Completing the square for a three-term power-law potential in three dimensions

(a) A particle in three dimensions has H = −∇² + V with V = 9r² − 2/r + 2/r² (ħ²/2m = 1). E₀ is its lowest energy. Bound E₀ from below by factorizing H, and from above by a trial state.
(b) A particle in three dimensions has H = −∇² + V with V = 9r² − 2/r + 4/r² (ħ²/2m = 1). E₀ is its lowest energy with angular momentum ℓ = 1. The rest is as in (a).
(c) A particle in three dimensions has H = −∇² + V with V = 9r² − 2/r + 8/r² (ħ²/2m = 1). E₀ is its lowest energy with angular momentum ℓ = 3. The rest is as in (a).

Bounds are rounded outwards (lower ones down, upper ones up). Gaps, and the percentages by which bounds miss, come from the rounded numbers as printed.

(a) The ground state has no node, so work among radial states. Here ∇²ψ = ψ″ + 2ψ′/r, with weight r².

For real W(r), integrating ‖ψ′ + Wψ‖² by parts gives H = A†A + U, with A = d/dr + W and U = V + div W − W², where div W = W′ + 2W/r (it is enough to treat ψ that vanish near r = 0). As A†A ≥ 0, E₀ ≥ inf U, and a number lies under U if the difference can be written with no negative term.

With W = ar, U = (9 − a²)r² + 3a − 2/r + 2/r², and inf U is largest near a = 2.42. For W = 2r,
  div W = 6 and W² = 4r²
  U = 5r² + 6 − 2/r + 2/r²
  r²(U − 29/3) = 5r⁴ − 11r²/3 − 2r + 2 = 5(r² − 1/2)² + (4/3)(r − 3/4)² ≥ 0
so E₀ ≥ 29/3 > 9.666.

With W = br + a/r, U = (9 − b²)r² + 3b − 2ab − 2/r + (−a² + a + 2)/r², and inf U is largest near a = −0.765 and b = 3.00. For W = 3r − 3/(4r),
  div W = 9 − 3/(4r²) and W² = 9r² − 9/2 + 9/(16r²)
  U = 27/2 − 2/r + 11/(16r²)
  r²(U − 265/22) = 16r²/11 − 2r + 11/16 = (16/11)(r − 11/16)² ≥ 0
so E₀ ≥ 265/22 > 12.045.

Upper bound. The mean energy of any trial state is at least E₀. The state ψ = r e^(−a²r²/2) has ⟨rⁿ⁺²⟩/⟨rⁿ⟩ = (n + 5)/(2a²) and ⟨r⟩ = 8/(3√π·a), and kinetic energy 7a²/6. So ⟨H⟩ = 7a²/6 + 45/(2a²) − 8a/(3√π) + 4a²/3, which has a minimum near a = 1.81, and a = 9/5 gives E₀ ≤ 189/50 + 125/18 − 24/(5√π) + 108/25 < 12.337.

So 12.045 ≤ E₀ ≤ 12.337, a gap of 4.2% of the zero-point energy (6.88). Numerically (uncertified) E₀ ≈ 12.3194. On the same scale the lower bounds 9.666 and 12.045 miss it by 39% and 4.0%, and the upper by 0.26%. In the numerical state, and for the last W, ⟨A†A⟩ makes up 6% of E₀ − 265/22 and ⟨U − 265/22⟩ the other 94%.

(b) Writing ψ = rYf(r), with Y a spherical harmonic, makes f a radial function in 5 dimensions, with ∇²f = f″ + 4f′/r and weight r⁴.

For real W(r), integrating ‖f′ + Wf‖² by parts gives H = A†A + U, with A = d/dr + W and U = V + div W − W², where div W = W′ + 4W/r (it is enough to treat f that vanish near r = 0).

With W = ar, U = (9 − a²)r² + 5a − 2/r + 4/r², and inf U is largest near a = 2.47. For W = 5r/2,
  div W = 25/2 and W² = 25r²/4
  U = 11r²/4 + 25/2 − 2/r + 4/r²
  r²(U − 86/5) = 11r⁴/4 − 47r²/10 − 2r + 4 = (r − 1)²(11r²/4 + 11r/2 + 11/4) + (4/5)(r − 5/4)² ≥ 0
so E₀ ≥ 86/5 = 17.2.

With W = br + a/r, U = (9 − b²)r² + 5b − 2ab − 2/r + (−a² + 3a + 4)/r², and inf U is largest near a = −0.818 and b = 3.00. For W = 3r − 4/(5r),
  div W = 15 − 12/(5r²) and W² = 9r² − 24/5 + 16/(25r²)
  U = 99/5 − 2/r + 24/(25r²)
  r²(U − 75/4) = 21r²/20 − 2r + 24/25 = (21/20)(r − 20/21)² + 4/525 ≥ 0
so E₀ ≥ 75/4 = 18.75.

Upper bound. The state f = r e^(−a²r²/2) has ⟨rⁿ⁺²⟩/⟨rⁿ⟩ = (n + 7)/(2a²) and ⟨r⟩ = 16/(5√π·a), and kinetic energy 19a²/10. So ⟨H⟩ = 19a²/10 + 63/(2a²) − 32a/(15√π) + 8a²/5, which has a minimum near a = 1.78, and a = 53/30 gives E₀ ≤ 53371/9000 + 28350/2809 − 848/(225√π) + 5618/1125 < 18.8901.

So 18.7500 ≤ E₀ ≤ 18.8901, a gap of 1.5% of the height above the bottom of the well (9.40). Numerically (uncertified) E₀ ≈ 18.88398. On the same scale the lower bounds 17.2000 and 18.7500 miss it by 18% and 1.4%, and the upper by 0.065%. In the numerical state, and for the last W, ⟨A†A⟩ makes up 3% of E₀ − 75/4 and ⟨U − 75/4⟩ the other 97%.

(c) Writing ψ = r³Yf(r), with Y a spherical harmonic, makes f a radial function in 9 dimensions, with ∇²f = f″ + 8f′/r and weight r⁸.

For real W(r), integrating ‖f′ + Wf‖² by parts gives H = A†A + U, with A = d/dr + W and U = V + div W − W², where div W = W′ + 8W/r (it is enough to treat f that vanish near r = 0).

With W = ar, U = (9 − a²)r² + 9a − 2/r + 8/r², and inf U is largest near a = 2.60. For W = 5r/2,
  div W = 45/2 and W² = 25r²/4
  U = 11r²/4 + 45/2 − 2/r + 8/r²
  r²(U − 121/4) = 11r⁴/4 − 31r²/4 − 2r + 8 = (11/4)(r² − 8/5)² + (21/20)(r − 20/21)² + 4/525 ≥ 0
so E₀ ≥ 121/4 = 30.25.

With W = br + a/r, U = (9 − b²)r² + 9b − 2ab − 2/r + (−a² + 7a + 8)/r², and inf U is largest near a = −0.864 and b = 3.00. For W = 3r − 7/(8r),
  div W = 27 − 49/(8r²) and W² = 9r² − 21/4 + 49/(64r²)
  U = 129/4 − 2/r + 71/(64r²)
  r²(U − 8903/284) = 64r²/71 − 2r + 71/64 = (64/71)(r − 71/64)² ≥ 0
so E₀ ≥ 8903/284 > 31.3485.

Upper bound. The state f = r e^(−a²r²/2) has ⟨rⁿ⁺²⟩/⟨rⁿ⟩ = (n + 11)/(2a²) and ⟨r⟩ = 256/(63√π·a), and kinetic energy 67a²/18. So ⟨H⟩ = 67a²/18 + 99/(2a²) − 512a/(315√π) + 16a²/9, which has a minimum near a = 1.75, and a = 7/4 gives E₀ ≤ 3283/288 + 792/49 − 128/(45√π) + 49/9 < 31.4023.

So 31.3485 ≤ E₀ ≤ 31.4023, a gap of 0.33% of the height above the bottom of the well (16.5). Numerically (uncertified) E₀ ≈ 31.40092. On the same scale the lower bounds 30.2500 and 31.3485 miss it by 7.0% and 0.32%, and the upper by 0.0084%. In the numerical state, and for the last W, ⟨A†A⟩ makes up under 1% of E₀ − 8903/284 and ⟨U − 8903/284⟩ the rest.